A lower bound from an effective Hamiltonian: one C=N bond and one unpaired electron of the radical cation of N-methylmethanimine with its C1–N–C3–H7 dihedral at 30°

C₂H₅N⁺, the radical cation of N-methylmethanimine (SMILES CN=C, with its heavy atoms numbered from the left), turned about its N–C3 bond so that the dihedral C1–N–C3–H7 is 30° (from 0°). Bond lengths in Å: N–C3 1.22. We keep 5 electrons in 5 localized ROHF/6-31G orbitals of the doublet, and freeze the other 18. Filled in the mean field: 1 = σ(N–C3), 2 = π(N–C3). Half filled: 3 = p(N). Empty: 4 = π*(N–C3), 5 = σ*(N–C3).
H = Σ h_pq E_pq + ½ Σ (pq|rs) (E_pq E_rs − δ_qr E_ps), where E_pq = a†_p↑ a_q↑ + a†_p↓ a_q↓. It is defined by these rounded integrals, in millihartree, with h_pq = h_qp and (pq|rs) = (qp|rs) = (rs|pq). Any others are small, and are set to zero.
h11 = −3951, h22 = −2954, h33 = −2825, h44 = −2430, h55 = −2276, h12 = 1, h13 = −4, h14 = 9, h15 = −300, h23 = −10, h24 = −302, h25 = −8, h34 = 11, h35 = −12, h45 = −7
(11|11) = 842, (11|22) = 596, (11|33) = 569, (11|44) = 555, (11|55) = 743, (22|22) = 549, (22|33) = 505, (22|44) = 504, (22|55) = 559, (33|33) = 610, (33|44) = 442, (33|55) = 529, (44|44) = 538, (44|55) = 563, (55|55) = 719
(12|12) = 78, (13|13) = 57, (14|14) = 28, (15|15) = 157, (23|23) = 23, (24|24) = 148, (25|25) = 32, (34|34) = 15, (35|35) = 31, (45|45) = 45
(11|12) = −6, (11|13) = −15, (11|14) = −5, (11|15) = 74, (11|24) = 56, (11|25) = 5, (11|34) = −3, (11|35) = 11, (22|12) = 4, (22|14) = 4, (22|15) = 66, (22|23) = 3, (22|24) = 82, (22|25) = 5, (22|35) = 2, (33|12) = 3, (33|13) = 26, (33|15) = 122, (33|23) = 7, (33|24) = 127, (33|34) = −6, (33|35) = 2, (33|45) = −4, (44|12) = −2, (44|13) = −7, (44|15) = −2, (44|23) = −2, (44|24) = −9, (44|25) = 3, (44|35) = 9, (55|12) = −5, (55|13) = −17, (55|14) = −4, (55|15) = 37, (55|24) = 22, (55|25) = 4, (55|35) = 9
(12|14) = 11, (12|15) = 5, (12|23) = 6, (12|24) = 11, (12|25) = 12, (12|34) = 9, (12|45) = 52, (13|15) = 10, (13|23) = 5, (13|24) = 12, (13|35) = 34, (13|45) = −3, (14|23) = 5, (14|24) = 2, (14|25) = 28, (14|34) = 2, (14|35) = −2, (14|45) = −3, (15|23) = 3, (15|24) = 116, (15|25) = −3, (15|34) = −5, (15|35) = −14, (15|45) = −4, (23|24) = 5, (23|25) = 3, (23|34) = 16, (24|25) = −3, (24|34) = −5, (24|35) = −13, (34|45) = 6

The aim is a lower bound on the lowest doublet level from a small matrix. The search is for the few configurations that have to be treated exactly. The exact low levels and their states were computed first, by diagonalization. No proof relies on them, but they were used to pose the problem, and help to choose where to start, which bounds to try or keep and when to stop. A ket such as |2udu0⟩ is the normalized, spin-adapted configuration with those occupations n1, n2, …, where u and d are single electrons that raise and lower the running spin by ½ (Condon–Shortley phases, creators in orbital order). Numbers are shown rounded, so 0.00 need not be exactly zero, and bounds are rounded outwards. Any number whose inputs aren't all shown comes from unrounded values, and a list of the lowest or largest may stop within a tie.

Setting up
E₁ ≤ E₂ ≤ … are the levels of H on the 75 doublet configurations of 5 electrons.
Measure energies from ⟨22u00|H|22u00⟩ = 2h11 + 2h22 + h33 + (11|11) + (22|22) + 4(11|22) + 2(11|33) + 2(22|33) − 2(12|12) − (13|13) − (23|23) = −2·3951 − 2·2954 − 2825 + 842 + 549 + 4·596 + 2·569 + 2·505 − 2·78 − 57 − 23 = −10948. The mean field of |22u00⟩, F_pq = h_pq + Σ_r n_r [(pq|rr) − ½(pr|rq)], has F11 = −1454.5, F22 = −797.5, F33 = −452, F44 = −53.5, F55 = 652.5, F13 = −12 and F45 = −8, with the rest at most 3.5 in size.
The lowest diagonal energies:
  |22u00⟩ at 0
  ⟨2u200|H|2u200⟩ = F33 − F22 + ½(33|33) − (22|33) + ½(23|23) = −452 + 797.5 + ½·610 − 505 + ½·23 = 157 (π → p(N))
  ⟨220u0|H|220u0⟩ = F44 − F33 + ½(33|33) − (33|44) + ½(34|34) = −53.5 + 452 + ½·610 − 442 + ½·15 = 269 (p(N) → π*)
  ⟨2udu0|H|2udu0⟩ = F44 − F22 − (22|44) + 1.5(23|23) + ½(24|24) = −53.5 + 797.5 − 504 + 1.5·23 + ½·148 = 348.5 (π → π*)
  |2uud0⟩ at 465.5, |202u0⟩ at 531

Round 1
Gershgorin's theorem, with positive weights w, comes from a square (w_g c_f ± w_f c_g)² in the amplitudes of each two coupled configurations. Outside a chosen model space, it puts H above the diagonal matrix G_f = H_ff − R_f/w_f, with R_f = Σ |H_fg| w_g over the others outside. If the model space has m configurations, then by min-max level m + 1 is at least the lowest row G_f.
Take |22u00⟩ as the model space. To reach a target t, start at w = 1 and keep raising each weight to the first whole number above R_f/(H_ff − t).
Take the target t = 0.4 H_ff − 160, the best for the fold below of ten that were tried, each raised by bisection as far as limited weights allow. 11 rows fall short, the worst needing 706/254 = 2.8 for |2u200⟩, 993/321 = 3.1 for |220u0⟩ and 1279/439 = 2.9 for |2uud0⟩. The weights settle at 34 for |2uud0⟩; 30 for |2udu0⟩; 21 for |220u0⟩ and |20u20⟩; 13 for |2u020⟩; 2 to 12 for 68 more; 1 elsewhere. For example:
  |2uud0⟩: 465.5 − (115·30 to |2udu0⟩ + 121·21 to |20u20⟩ + 8886 to 41 others)/34 = 28
Let i and j run over a model space, and on the span of the other configurations let H be at least a diagonal matrix with entries b_f > e. Completing the square in their amplitudes folds them into the effective Hamiltonian M_ij = H_ij − Σ_f H_if H_fj/(b_f − e) (Löwdin's partitioning). As H − e has no more negative eigenvalues than M − e, and M falls as e rises, level k is at least the lesser of e and M's k-th eigenvalue.
Fold into |22u00⟩, with b_f = 0.4 H_ff − 160 and e = −151. This e is a round value near the best one, which was found numerically. The largest terms:
  |20u20⟩: coupling 148; H_ff = 855, b_f − e = 333
  |uuudd⟩: coupling 124; H_ff = 2011, b_f − e = 795
  |uduud⟩: coupling −125; H_ff = 1955.5, b_f − e = 773
  |02u02⟩: coupling 157; H_ff = 3117, b_f − e = 1238
Then:
  M11 = 0 − 148²/333 − 125²/773 − 157²/1238 − … = −151.8
So E₁ ≥ −151.8.
A configuration with the coupling v to M's eigenvector costs the bound v²/(b_f − e), against a second-order estimate of v²/(H_ff − e). Moving it into the model space should save about the difference, but moving in a low configuration may instead raise every b_f.
Candidates:
  |220u0⟩: H_ff = 269, v = 0, cost 0, estimate 0
  |2u200⟩: H_ff = 157, v = 0, cost 0, estimate 0
  |20u20⟩: H_ff = 855, v = 148, cost 66, estimate 22
  |uduud⟩: H_ff = 1955.5, v = −125, cost 20, estimate 7.4
  |02u02⟩: H_ff = 3117, v = 157, cost 20, estimate 7.5
Moving in each pair, with a new scan of the targets for each:
  |220u0⟩ and |2u200⟩, with t = 0.5 H_ff − 250: E₁ ≥ −145.9
  |220u0⟩ and |20u20⟩, with t = 0.5 H_ff − 170: E₁ ≥ −92.9
  |220u0⟩ and |uduud⟩, with t = 0.4 H_ff − 140: E₁ ≥ −134.7
  |220u0⟩ and |02u02⟩, with t = 0.4 H_ff − 150: E₁ ≥ −137.2
  |2u200⟩ and |20u20⟩, with t = 0.5 H_ff − 190: E₁ ≥ −92.8
  |2u200⟩ and |uduud⟩, with t = 0.5 H_ff − 240: E₁ ≥ −133.1
  |2u200⟩ and |02u02⟩, with t = 0.5 H_ff − 250: E₁ ≥ −136.7
  |20u20⟩ and |uduud⟩, with t = 0.4 H_ff − 110: E₁ ≥ −87.6
  |20u20⟩ and |02u02⟩, with t = 0.4 H_ff − 110: E₁ ≥ −86.9
  |uduud⟩ and |02u02⟩, with t = 0.4 H_ff − 150: E₁ ≥ −124.9

Round 2
Take |22u00⟩, |20u20⟩ and |02u02⟩ as the model space.
Take the target t = 0.4 H_ff − 110. 10 rows fall short, the worst needing 701/204 = 3.4 for |2u200⟩, 988/271 = 3.6 for |220u0⟩ and 1157/389 = 3.0 for |2uud0⟩. The weights settle at 33 for |220u0⟩; 26 for |2udu0⟩ and |2uud0⟩; 20 for |2u020⟩; 18 for |2u200⟩; 10 for |202u0⟩ and |u2u0d⟩; 2 to 9 for 63 more; 1 elsewhere. For example:
  |220u0⟩: 269 − (128·20 to |2u020⟩ + 132·9 to |u20ud⟩ + 5071 to 32 others)/33 = 2
Fold into |22u00⟩, |20u20⟩ and |02u02⟩, with b_f = 0.4 H_ff − 110 and e = −86.9. The largest terms:
  |2uud0⟩: couplings −9.8, 121, 0; H_ff = 465.5, b_f − e = 163
  |2udu0⟩: couplings 17, 47, 0; H_ff = 348.5, b_f − e = 116
  |uuudd⟩: couplings 124, 164, 164; H_ff = 2011, b_f − e = 781
  |uuddu⟩: couplings 76, 100, 100; H_ff = 1979.5, b_f − e = 769
  |00u22⟩: couplings 0, 157, 148; H_ff = 4026, b_f − e = 1587
Then:
  M11 = 0 − 125²/759 − 124²/781 − 76²/769 − … = −67.6
  M22 = 855 − 121²/163 − 164²/781 − 47²/116 − … = 629.6
  M33 = 3117 − 164²/781 − 148²/1587 − 100²/769 − … = 3024.8
  M23 = 0 − 164·164/781 − 157·148/1587 − 100·100/769 + … = −76.3
  M12 = 148 − 124·164/781 − 76·100/769 + 9.8·121/163 + … = 101.1
M's lower triangle:
  |22u00⟩: −67.6
  |20u20⟩: 101.1, 629.6
  |02u02⟩: 113.6, −76.3, 3024.8
Its eigenvalues are −86.9, 642.5 and 3031.2. So E₁ ≥ −86.9.
The eigenvector for E₁ is (0.99, −0.14, −0.04). Candidates:
  |220u0⟩: H_ff = 269, v = 0.72, cost 0.006, estimate 0.001
  |2u200⟩: H_ff = 157, v = −0.72, cost 0.013, estimate 0.002
  |uuudd⟩: H_ff = 2011, v = 93, cost 11, estimate 4.1
  |uduud⟩: H_ff = 1955.5, v = −121, cost 19, estimate 7.2
  |ududu⟩: H_ff = 1909.5, v = 70, cost 6.6, estimate 2.5
Moving in each pair, with a new scan of the targets for each:
  |220u0⟩ and |2u200⟩, with t = 0.5 H_ff − 160: E₁ ≥ −79.9
  |220u0⟩ and |uuudd⟩, with t = 0.5 H_ff − 150: E₁ ≥ −74.2
  |220u0⟩ and |uduud⟩, with t = 0.4 H_ff − 70: E₁ ≥ −71.7
  |220u0⟩ and |ududu⟩, with t = 0.5 H_ff − 150: E₁ ≥ −76.5
  |2u200⟩ and |uuudd⟩, with t = 0.5 H_ff − 180: E₁ ≥ −76.3
  |2u200⟩ and |uduud⟩, with t = 0.5 H_ff − 180: E₁ ≥ −72.4
  |2u200⟩ and |ududu⟩, with t = 0.5 H_ff − 180: E₁ ≥ −79.0
  |uuudd⟩ and |uduud⟩, with t = 0.4 H_ff − 100: E₁ ≥ −69.6
  |uuudd⟩ and |ududu⟩, with t = 0.4 H_ff − 100: E₁ ≥ −76.0
  |uduud⟩ and |ududu⟩, with t = 0.4 H_ff − 100: E₁ ≥ −70.2

Round 3
Take |22u00⟩, |20u20⟩, |02u02⟩, |uuudd⟩ and |uduud⟩ as the model space.
Take the target t = 0.4 H_ff − 100. 10 rows fall short, the worst needing 695/194 = 3.6 for |2u200⟩, 986/261 = 3.8 for |220u0⟩ and 1078/379 = 2.8 for |2uud0⟩. The weights settle at 38 for |220u0⟩; 24 for |2udu0⟩; 23 for |2uud0⟩ and |2u020⟩; 20 for |2u200⟩; 11 for |202u0⟩; 2 to 10 for 61 more; 1 elsewhere. For example:
  |220u0⟩: 269 − (128·23 to |2u020⟩ + 132·10 to |u20ud⟩ + 5554 to 31 others)/38 = 11
Fold into |22u00⟩, |20u20⟩, |02u02⟩, |uuudd⟩ and |uduud⟩, with b_f = 0.4 H_ff − 100 and e = −69.6. The largest terms:
  |2uud0⟩: couplings −9.8, 121, 0, 43, −37; H_ff = 465.5, b_f − e = 156
  |2udu0⟩: couplings 17, 47, 0, 0, −18; H_ff = 348.5, b_f − e = 109
  |uudud⟩: couplings 44, 58, 58, 39, −77; H_ff = 1915.5, b_f − e = 736
  |uuddu⟩: couplings 76, 100, 100, 52, −62.5; H_ff = 1979.5, b_f − e = 761
  |u0u2d⟩: couplings 0, 129, 0, 154, −67; H_ff = 2484, b_f − e = 963
  |00u22⟩: couplings 0, 157, 148, 124, −125; H_ff = 4026, b_f − e = 1580
Then:
  M11 = 0 − 76²/761 − 72²/733 − 17²/109 − … = −27.7
  M22 = 855 − 121²/156 − 47²/109 − 129²/963 − … = 657.8
  M33 = 3117 − 148²/1580 − 100²/761 − 78²/768 − … = 3058.9
  M44 = 2011 − 154²/963 − 142²/1413 − 43²/156 − … = 1925.1
  M24 = 164.0 − 121·43/156 − 129·154/963 − 157·124/1580 + … = 91.5
M's lower triangle:
  |22u00⟩: −27.7
  |20u20⟩: 128.7, 657.8
  |02u02⟩: 141.3, −42.0, 3058.9
  |uuudd⟩: 113.6, 91.5, 139.4, 1925.13
  |uduud⟩: −118.0, 52.2, 14.3, −97.67, 1889.3
Its eigenvalues are −69.5, 669.9, 1808.9, 2010.45 and 3083.7. So E₁ ≥ −69.6.

A trial state for E₁
Let ψ be the normalized lowest state in a trial space of selected configurations, with the mean μ (an upper bound), the residual r = (H − μ)ψ and the variance σ² = |r|². Select |22u00⟩, |20u20⟩, |02u02⟩, |uuudd⟩ and |uduud⟩. Then μ = −42.9 and σ² = 15700. Here ψ = 0.98|22u00⟩ − 0.15|20u20⟩ + 0.06|uduud⟩ − 0.05|02u02⟩ − 0.04|uuudd⟩.
The largest |r| are 65 on |ududu⟩, 49 on |uuddu⟩ and 43 on |00u22⟩. Totals above each cut:
  above 50: one configuration, gain 2.2, share 27%
  above 30: five configurations, gain 6.7, share 70%
  above 20: nine configurations, gain 8.1, share 88%
  above 10: 14 configurations, gain 8.8, share 96%
Here the gains are second-order estimates, and the shares are parts of |r|². Add all above 20, and then any whose new residuals are above it, which takes the trial space from five to 16 configurations. Then μ = −51.7 and σ² = 1390.

Result
So E₁ lies in [−69.6, −51.7], a window of 17.9. Diagonalization gives E₁ = −53.19 and E₂ = 127 (computed).

A second case: one C=N bond and one unpaired electron of the radical cation of N-methylmethanimine with its C1–N–C3–H7 dihedral at 0°

C₂H₅N⁺, the radical cation of N-methylmethanimine (SMILES CN=C, with its heavy atoms numbered from the left), with its C1–N–C3–H7 dihedral at 0°. Bond lengths in Å: N–C3 1.22. We keep 5 electrons in 5 localized ROHF/6-31G orbitals of the doublet, and freeze the other 18. Filled in the mean field: 1 = σ(N–C3), 2 = π(N–C3). Half filled: 3 = p(N). Empty: 4 = π*(N–C3), 5 = σ*(N–C3).
Now H has these integrals:
h11 = −3950, h22 = −2952, h33 = −2830, h44 = −2430, h55 = −2277, h13 = −4, h15 = −299, h24 = −303, h35 = −14
(11|11) = 842, (11|22) = 597, (11|33) = 569, (11|44) = 555, (11|55) = 743, (22|22) = 547, (22|33) = 504, (22|44) = 504, (22|55) = 560, (33|33) = 614, (33|44) = 442, (33|55) = 528, (44|44) = 537, (44|55) = 563, (55|55) = 719
(12|12) = 78, (13|13) = 56, (14|14) = 28, (15|15) = 157, (23|23) = 23, (24|24) = 149, (25|25) = 32, (34|34) = 15, (35|35) = 31, (45|45) = 45
(11|13) = −17, (11|15) = 74, (11|24) = 57, (11|35) = 12, (22|15) = 66, (22|24) = 81, (22|35) = 2, (33|13) = 29, (33|15) = 121, (33|24) = 128, (44|13) = −8, (44|24) = −8, (44|35) = 10, (55|13) = −19, (55|15) = 37, (55|24) = 23, (55|35) = 10
(12|14) = 11, (12|23) = 7, (12|25) = 12, (12|34) = 11, (12|45) = 52, (13|15) = 12, (13|24) = 14, (13|35) = 32, (14|23) = 6, (14|25) = 29, (14|34) = 3, (14|45) = −2, (15|24) = 117, (15|35) = −16, (23|25) = 4, (23|34) = 17, (24|35) = −14, (34|45) = 6

The aim is a lower bound on the lowest doublet level of one symmetry from a small matrix. The search is for the few configurations that have to be treated exactly. Again the exact levels and states were used to pose the problem, and help to choose the symmetry, where to start, which bounds to try or keep and when to stop.

Setting up
Every term of H conserves the parity of n2 + n4. E₁ ≤ E₂ ≤ … are the levels of H on the 39 doublet configurations of 5 electrons with n2 + n4 even.
Measure energies from ⟨22u00|H|22u00⟩ = 2h11 + 2h22 + h33 + (11|11) + (22|22) + 4(11|22) + 2(11|33) + 2(22|33) − 2(12|12) − (13|13) − (23|23) = −2·3950 − 2·2952 − 2830 + 842 + 547 + 4·597 + 2·569 + 2·504 − 2·78 − 56 − 23 = −10946. The mean field of |22u00⟩ has F11 = −1451, F22 = −796.5, F33 = −456, F44 = −54.5, F55 = 652.5 and F13 = −13.5, with the rest at most 2 in size.
The lowest diagonal energies:
  |22u00⟩ at 0
  ⟨2udu0|H|2udu0⟩ = F44 − F22 − (22|44) + 1.5(23|23) + ½(24|24) = −54.5 + 796.5 − 504 + 1.5·23 + ½·149 = 347 (π → π*)
  ⟨2uud0|H|2uud0⟩ = F44 − F22 − (22|44) − ½(23|23) + 1.5(24|24) + (34|34) = −54.5 + 796.5 − 504 − ½·23 + 1.5·149 + 15 = 465
  ⟨u2200|H|u2200⟩ = F33 − F11 + ½(33|33) − (11|33) + ½(13|13) = −456 + 1451 + ½·614 − 569 + ½·56 = 761 (σ → p(N))
  |20u20⟩ at 850

Round 1
Take |22u00⟩ as the model space.
Take the target t = 0.5 H_ff − 230, the best for the fold below of ten that were tried, each raised by bisection as far as limited weights allow. Eight rows fall short, the worst needing 828/403.5 = 2.1 for |2udu0⟩, 1199/462.5 = 2.6 for |2uud0⟩ and 1135/655 = 1.7 for |20u20⟩. The weights settle at 38 for |2uud0⟩; 31 for |2udu0⟩; 25 for |20u20⟩; 16 for |u0u2d⟩; 15 for |u2u0d⟩; 13 for |uuudd⟩; 2 to 12 for 32 more. For example:
  |2uud0⟩: 465 − (116·31 to |2udu0⟩ + 119·25 to |20u20⟩ + 10950 to 23 others)/38 = 4
Fold into |22u00⟩, with b_f = 0.5 H_ff − 230 and e = −142. This e is a round value near the best one, which was found numerically. The largest terms:
  |20u20⟩: coupling 149; H_ff = 850, b_f − e = 337
  |uuudd⟩: coupling 124; H_ff = 2007, b_f − e = 916
  |uduud⟩: coupling −126; H_ff = 1950.5, b_f − e = 887
  |02u02⟩: coupling 157; H_ff = 3110, b_f − e = 1467
Then:
  M11 = 0 − 149²/337 − 126²/887 − 124²/916 − … = −142.83
So E₁ ≥ −142.9.
Candidates:
  |2uud0⟩: H_ff = 465, v = −11, cost 0.84, estimate 0.20
  |2udu0⟩: H_ff = 347, v = 17.7, cost 3.7, estimate 0.64
  |20u20⟩: H_ff = 850, v = 149, cost 66, estimate 22
  |uuudd⟩: H_ff = 2007, v = 124, cost 17, estimate 7.2
  |uduud⟩: H_ff = 1950.5, v = −126, cost 18, estimate 7.6
Moving in each pair, with a new scan of the targets for each:
  |2uud0⟩ and |2udu0⟩, with t = 570: E₁ ≥ −106.1
  |2uud0⟩ and |20u20⟩, with t = 0.6 H_ff − 150: E₁ ≥ −81.6
  |2uud0⟩ and |uuudd⟩, with t = 80: E₁ ≥ −104.1
  |2uud0⟩ and |uduud⟩, with t = 0.5 H_ff − 50: E₁ ≥ −111.0
  |2udu0⟩ and |20u20⟩, with t = 0.6 H_ff − 200: E₁ ≥ −84.1
  |2udu0⟩ and |uuudd⟩, with t = 0.5 H_ff − 100: E₁ ≥ −103.5
  |2udu0⟩ and |uduud⟩, with t = 0.5 H_ff − 130: E₁ ≥ −111.2
  |20u20⟩ and |uuudd⟩, with t = −10: E₁ ≥ −77.7
  |20u20⟩ and |uduud⟩, with t = 0.5 H_ff − 140: E₁ ≥ −79.5
  |uuudd⟩ and |uduud⟩, with t = 0.5 H_ff − 190: E₁ ≥ −112.0

Round 2
Take |22u00⟩, |20u20⟩ and |uuudd⟩ as the model space.
Take the target t = −10. Two rows fall short, needing 783/357 = 2.2 for |2udu0⟩ and 1039/475 = 2.2 for |2uud0⟩. The weights settle at 3 for |2udu0⟩ and |2uud0⟩; 1 elsewhere. For example:
  |2uud0⟩: 465 − (116·3 to |2udu0⟩ + 161 to |u0u2d⟩ + 762 to 21 others)/3 = 41
Fold into |22u00⟩, |20u20⟩ and |uuudd⟩, with b_f = G_f and e = −77.7. The largest terms:
  |2uud0⟩: couplings −11, 119, 42; H_ff = 465, b_f − e = 119
  |2udu0⟩: couplings 18, 45, 0; H_ff = 347, b_f − e = 86
  |uuddu⟩: couplings 76, 101, 52; H_ff = 1974.5, b_f − e = 819
  |uduud⟩: couplings −126, −11, −150; H_ff = 1950.5, b_f − e = 1093
  |u0u2d⟩: couplings 0, 125, 151; H_ff = 2476, b_f − e = 873
Then:
  M11 = 0 − 126²/1093 − 157²/2428 − 76²/819 − … = −50.2
  M22 = 850 − 119²/119 − 45²/86 − 125²/873 − … = 646.9
  M33 = 2007.3 − 151²/873 − 150²/1093 − 42²/119 − … = 1898.5
  M23 = 165.5 − 119·42/119 − 125·151/873 − 157·124/2871 + … = 86.4
  M13 = 124.5 − 126·150/1093 − 157·165/2428 − 73·88/1028 + … = 89.4
M's lower triangle:
  |22u00⟩: −50.2
  |20u20⟩: 133.7, 646.9
  |uuudd⟩: 89.4, 86.4, 1898.5
Its eigenvalues are −77.6, 663.4 and 1909.4. So E₁ ≥ −77.7.
The eigenvector for E₁ is (0.98, −0.18, −0.04). Candidates:
  |2uud0⟩: H_ff = 465, v = −33.4, cost 9.4, estimate 2.1
  |2udu0⟩: H_ff = 347, v = 9.5, cost 1.0, estimate 0.21
  |uuddu⟩: H_ff = 1974.5, v = 55, cost 3.7, estimate 1.5
  |uduud⟩: H_ff = 1950.5, v = −117, cost 12, estimate 6.7
Moving in each pair, with a new scan of the targets for each, but keeping equal weights where they do nearly as well:
  |2uud0⟩ and |2udu0⟩, with equal weights: E₁ ≥ −65.9
  |2uud0⟩ and |uuddu⟩, with t = 120: E₁ ≥ −64.8
  |2uud0⟩ and |uduud⟩, with t = 120: E₁ ≥ −63.8
  |2udu0⟩ and |uuddu⟩, with t = 160: E₁ ≥ −69.1
  |2udu0⟩ and |uduud⟩, with t = 160: E₁ ≥ −68.2
  |uuddu⟩ and |uduud⟩, with t = 140: E₁ ≥ −67.2

Round 3
Take |22u00⟩, |20u20⟩, |uuudd⟩, |2uud0⟩ and |uduud⟩ as the model space.
Take the target t = 120. Three rows fall short, needing 649/227 = 2.9 for |2udu0⟩, 694/641 = 1.1 for |u2200⟩ and 839/783 = 1.1 for |2200u⟩. The weights settle at 3 for |2udu0⟩; 2 for |u2200⟩ and |2200u⟩; 1 elsewhere. For example:
  |2udu0⟩: 347 − (157 to |0udu2⟩ + 101 to |u2u0d⟩ + 418 to 19 others)/3 = 122
Fold into |22u00⟩, |20u20⟩, |uuudd⟩, |2uud0⟩ and |uduud⟩, with b_f = G_f and e = −63.8. The largest terms:
  |2udu0⟩: couplings 18, 45, 0, 116, −18; H_ff = 347, b_f − e = 185
  |u2u0d⟩: couplings −20, 0, 16, 123.5, −37; H_ff = 1599, b_f − e = 591
  |uuddu⟩: couplings 76, 101, 52, 47, −62.5; H_ff = 1974.5, b_f − e = 983
  |u0u2d⟩: couplings 0, 125, 151, 161, −65; H_ff = 2476, b_f − e = 1407
  |02u02⟩: couplings 157, 0, 165, 0, −11; H_ff = 3110, b_f − e = 2397
  |00u22⟩: couplings 0, 157, 124, 0, −126; H_ff = 4014, b_f − e = 2983
Then:
  M11 = 0 − 157²/2397 − 76²/983 − 73²/1172 − … = −29.8
  M22 = 850 − 125²/1407 − 45²/185 − 101²/983 − … = 788.6
  M33 = 2007.3 − 151²/1407 − 165²/2397 − 137²/2629 − … = 1950.8
  M44 = 465 − 116²/185 − 123.5²/591 − 161²/1407 − … = 313.9
  M24 = 118.8 − 45·116/185 − 125·161/1407 − 117·76/1354 + … = 64.2
M's lower triangle:
  |22u00⟩: −29.8
  |20u20⟩: 130.1, 788.6
  |uuudd⟩: 102.8, 138.5, 1950.77
  |2uud0⟩: −29.2, 64.2, 5.7, 313.9
  |uduud⟩: −117.8, 12.7, −123.95, −5.3, 1916.4
Its eigenvalues are −63.8, 310.8, 795.8, 1818.05 and 2079.0. So E₁ ≥ −63.8.

A trial state for E₁
Select |22u00⟩, |20u20⟩, |uuudd⟩, |2uud0⟩ and |uduud⟩. Then μ = −38.9 and σ² = 36400. Here ψ = 0.98|22u00⟩ − 0.16|20u20⟩ + 0.07|2uud0⟩ + 0.06|uduud⟩ − 0.04|uuudd⟩.
The largest |r| are 146 on |02u02⟩, 70 on |ududu⟩ and 55 on |uuddu⟩. Add all above 30, which takes the trial space from five to 10 configurations. Then μ = −50.9 and σ² = 4290.

Result
So E₁ lies in [−63.8, −50.9], a window of 12.9. Diagonalization gives E₁ = −53.85 and E₂ = 261 (computed).